Temple and Lehmann bounds for a Green–Sellin–Zachor potential in the p wave

In the continuum in three dimensions, H = −½∇² + V(r) in atomic units, with V(r) = −(1 + 30/(1 + 0.5(e^(2r) − 1)))/r. Bound the lowest level E with ℓ = 1, using N-term polynomials in r times r² e^(−15r) or in r² times r² e^(−40r²) as reduced radial functions. Errors are relative to the binding energy.

Bounds are rounded outwards (lower ones down, upper ones up), and Temple's parameter ρ is rounded down. Errors and the gap come from the printed numbers.

Temple's bound, E ≥ ⟨H⟩ − σ²/(ρ − ⟨H⟩) with σ² = ⟨H²⟩ − ⟨H⟩², follows from (H − E)(H − ρ) ≥ 0. It needs a ρ above ⟨H⟩ and no higher than the rest of this sector's spectrum. Interval arithmetic shows V + 1/r² ≥ −25.82 + 1.915998/sinh²(4.9r) − 224.1633625 sech²(4.9r). That Pöschl–Teller potential, a constant plus ½[α²s(s − 1)/sinh²(αr) − α²b(b + 1) sech²(αr)] with α = 4.9, s = 1.14 and b = 3.85, adds ½[−α²(b − s − 2n)²] to that constant for n nodes. It therefore has its second level at −25.82 + ½[−(4.9·0.71)²] ≈ −31.87, so take ρ = −32. For reference, node counting gives −90.4312372 < E < −90.4312371. The tables give the N-term Ritz upper bound, that state's variance and Temple bound, and Lehmann's lower bound. Brackets give errors from the middle of the node count's interval.

For u = r² e^(−15r), Hu/u = 29/r − 112.5 − 30/(r(0.5 + 0.5e^(2r))). ⟨1/r⟩ = 7.5 and ⟨1/(r(0.5 + 0.5e^(2r)))⟩ ≈ 6.510845, so ⟨H⟩ ≈ −90.32535. The square is 841/r² − 6525/r + 12656.25 − 1740/(r²(0.5 + 0.5e^(2r))) + 6750/(r(0.5 + 0.5e^(2r))) + 900/(r²(0.5 + 0.5e^(2r))²), so ⟨H²⟩ ≈ 63075.000 − 48937.500 + 12656.250 − 117544.918 + 43948.205 + 54978.862 ≈ 8175.90 and σ² ≈ 17.23. Temple subtracts 17.23/58.33 ≈ 0.2954.
With u normalized and ru added, the matrices of 1, H and H² are S ≈ [[1, 0.166667], [0.166667, 0.0333333]], H ≈ [[−90.3254, −14.8254], [−14.8254, −2.43662]] and G ≈ [[8175.9, 1355.92], [1355.92, 250.377]]. From the unrounded entries, Ritz's equation is λ² + 91.0200882λ + 53.3273990 ≈ 0. Lehmann's bound, the best Temple bound in the span, is the root below ρ of det(G − ρH − λ(H − ρS)), here λ² − 55.1041410λ − 13161.0969 ≈ 0.
N | Ritz | its σ² | its Temple bound | Lehmann
1 | −90.325 (0.12%) | 17.23 | −90.63 (0.22%) | −90.63 (0.22%)
2 | −90.43038 (0.00095%) | 0.229 | −90.4343 (0.0034%) | −90.43189 (0.00072%)
3 | −90.4312352 (2.2×10⁻⁶%) | 0.00125 | −90.431257 (0.000022%) | −90.4312427 (6.1×10⁻⁶%)
At N = 3, the Ritz state's innermost 1% of probability carries 68% of σ², and its outermost 1% carries 5%. The node count's ρ = −25.2 would take Lehmann's bound to −90.4312396 (2.7×10⁻⁶%).

For u = r² e^(−40r²), Hu/u = −1/r + 200 − 3200r² − 30/(r(0.5 + 0.5e^(2r))). ⟨1/r⟩ = 16√5/(3√π) ≈ 6.72835, ⟨r²⟩ = 1/32 = 0.03125 and ⟨1/(r(0.5 + 0.5e^(2r)))⟩ ≈ 5.73859, so ⟨H⟩ ≈ −78.8861. The square is 1/r² − 400/r + 40000 + 6400r − 1280000r² + 10240000r⁴ + 60/(r²(0.5 + 0.5e^(2r))) − 12000/(r(0.5 + 0.5e^(2r))) + 192000r/(0.5 + 0.5e^(2r)) + 900/(r²(0.5 + 0.5e^(2r))²), so ⟨H²⟩ ≈ 53.3 − 2691.3 + 40000.0 + 1076.5 − 40000.0 + 14000.0 + 2799.6 − 68863.1 + 26381.7 + 36870.1 ≈ 9627 and σ² ≈ 3404. Temple subtracts 3404/46.89 ≈ 72.60.
Adding r²u gives S ≈ [[1, 0.03125], [0.03125, 0.00136719]], H ≈ [[−78.8861, −2.41535], [−2.41535, −0.065432]] and G ≈ [[9626.83, 252.397], [252.397, 9.30695]]. From the unrounded entries, Ritz's equation is λ² + 57.1518λ − 1720.90 ≈ 0. Lehmann's is λ² + 3.52749λ − 20847.8 ≈ 0.
N | Ritz | its σ² | its Temple bound | Lehmann
1 | −78.8 (13%) | 3400 | −151.5 (68%) | −151.5 (68%)
2 | −78.9 (13%) | 3515 | −153.9 (70%) | −146.2 (62%)
3 | −85.9264 (5.0%) | 2705.675 | −136.1 (51%) | −118.4 (31%)
4 | −86.3 (4.6%) | 2746 | −136.9 (51%) | −117.6 (30%)
6 | −88.3 (2.4%) | 2300 | −129.2 (43%) | −109.3 (21%)
8 | −89.1 (1.5%) | 1956 | −123.4 (36%) | −105.3 (16%)
At N = 8 (2.3 s), the Ritz state's innermost 1% of probability carries 71% of σ², and its outermost 1% carries 2%.

With ρ = −32, the tables give at best −90.4312427 ≤ E ≤ −90.4312352, a gap of 8.3×10⁻⁶%.